Weighted Anderson clusters for the spin-(½, 1, ½) Heisenberg chain of linked triangles

Each cell n ∈ ℤ has spins aₙ, bₙ and cₙ of lengths ½, 1 and ½ (ħ = 1), and

H = Σₙ [aₙ·bₙ + bₙ·cₙ + aₙ·cₙ + 0.25 cₙ·aₙ₊₁].

Bound the ground-state energy per cell, e, by sharing each coupling among its copies in a finite cluster, equally and then optimally.

Gaps come from the printed, rounded bounds.

If the translates of K add up to H, then e is at least K's lowest level. All bounds are verified and rounded outwards. On the consecutive sites a₁, b₁, c₁, a₂ (written a₁…a₂), equal shares give

K = a₁·b₁ + b₁·c₁ + a₁·c₁ + (1/4) c₁·a₂.

For total spin ½, with a₁ + b₁ and a₁ + b₁ + c₁ of lengths (½, 0), (½, 1) or (3/2, 1), the matrix is [[−7/4, √3/16, 0], [√3/16, −7/8, 0], [0, 0, −11/16]]. The sectors of K begin at −(21 + 2√13)/16 ≈ −1.7632 for total spin ½ (3 multiplets), −0.789 for 3/2 (3) and 1.3125 for 5/2 (1). So e ≥ −1.7632.

On a₁…b₂, equal shares give

K = (1/2) (a₁·b₁ + a₂·b₂) + b₁·c₁ + a₁·c₁ + (1/4) c₁·a₂.

The sectors of K begin at −1.75781 for total spin ½ (6 multiplets), −1.496 for 3/2 (7), −0.791 for 5/2 (4) and 1.3125 for 7/2 (1). So e ≥ −1.7579.

The lowest multiplet has ⟨a₁·b₁⟩ = −1.000 and ⟨a₂·b₂⟩ = −0.994. To first order, moving part of a positive coupling to a copy with a higher mean raises the level. Optimizing and rounding gives

K = 0.35 a₁·b₁ + 0.65 a₂·b₂ + b₁·c₁ + a₁·c₁ + 0.25 c₁·a₂.

The sectors of K begin at −1.757022 for total spin ½, −1.720 for 3/2, −0.793 for 5/2 and 1.3125 for 7/2. So e ≥ −1.75703.

Matrix-product states of bond dimension χ give e ≤ −1.7520 (χ = 2), −1.756225 (χ = 4) and −1.756227 (χ = 8 to 48). For 10 of the 22 clusters tried, picked by their results, the table has the lower bound with equal shares, that level's total spin, and the bound with optimized shares. A gap is the distance to −1.756227 as a fraction of |e| ≈ 1.756227.

cluster | spins | states | equal shares | total spin | gap | optimized | gap | time
a₁…a₂ | 4 | 24 | −1.7632 | ½ | 0.40% | −1.7632 | 0.40% | 0.01 s
c₁…a₃ | 5 | 48 | −1.75701 | 1 | 0.045% | −1.75701 | 0.045% | 0.02 s
a₁…c₂ | 6 | 144 | −1.7632 | 0 | 0.40% | −1.75701 | 0.045% | 0.04 s
a₁…a₃ | 7 | 288 | −1.7598 | ½ | 0.20% | −1.756284 | 0.0032% | 0.07 s
a₁…b₃ | 8 | 864 | −1.7576 | ½ | 0.078% | −1.756259 | 0.0018% | 0.1 s
a₁…c₃ | 9 | 1728 | −1.7597 | 0 | 0.20% | −1.756256 | 0.0017% | 0.3 s
b₁…a₄ | 9 | 1728 | −1.7590 | 1 | 0.16% | −1.756236 | < 0.001% | 0.2 s
c₁…b₄ | 9 | 1728 | −1.7590 | 1 | 0.16% | −1.756236 | < 0.001% | 0.2 s
a₁…a₄ | 10 | 3456 | −1.7586 | ½ | 0.14% | −1.756231 | < 0.001% | 0.4 s
a₁…b₄ | 11 | 10368 | −1.7573 | ½ | 0.061% | −1.756230 | < 0.001% | 2 s

So −1.756230 ≤ e ≤ −1.756227. The lower bound comes from the row a₁…b₄, by a separate certificate that is not printed. On b₁…a₄ optimizing gains 0.002764. With the rest kept equal, reweighting aₙ·bₙ, bₙ·cₙ and aₙ·cₙ alone recovers 98% of the unrounded gain; cₙ·aₙ₊₁ alone, 93% (separate gains need not add up).

On a₁…a₄, the rounded shares below, listed from left to right, prove e ≥ −1.756309. This cluster's −1.756231 in the table above uses the shares before rounding. At the optimum, some state of the lowest level gives all copies of a term one mean. The means are uncertified.

term | copies' means at equal shares | new shares | common mean at the optimum | trial state
aₙ·bₙ | −1.00, −1.00, −1.00 | 0, 0.47, 0.53 | −0.996 | −0.996
bₙ·cₙ | −1.00, −1.00, −0.98 | 0, 0.48, 0.52 | −0.996 | −0.996
aₙ·cₙ | 0.25, 0.25, 0.24 | 0, 0.47, 0.53 | 0.248 | 0.248
cₙ·aₙ₊₁ | −0.05, −0.05, −0.11 | 0.06, 0.12, 0.07 | −0.051 | −0.051

With coupling J on cₙ·aₙ₊₁, the cluster a₁…b₂ has these rounded best shares. The upper bounds use χ ≤ 16.

J | equal-share bound | shares of aₙ·bₙ | e ≥ | e ≤
0.125 | −1.75189 | 0.35, 0.65 | −1.75170 | −1.75151
0.375 | −1.7682 | 0.36, 0.64 | −1.7665 | −1.7644
0.5 | −1.7834 | 0.36, 0.64 | −1.7801 | −1.7763
0.75 | −1.830 | 0.361, 0.639 | −1.8218 | −1.8123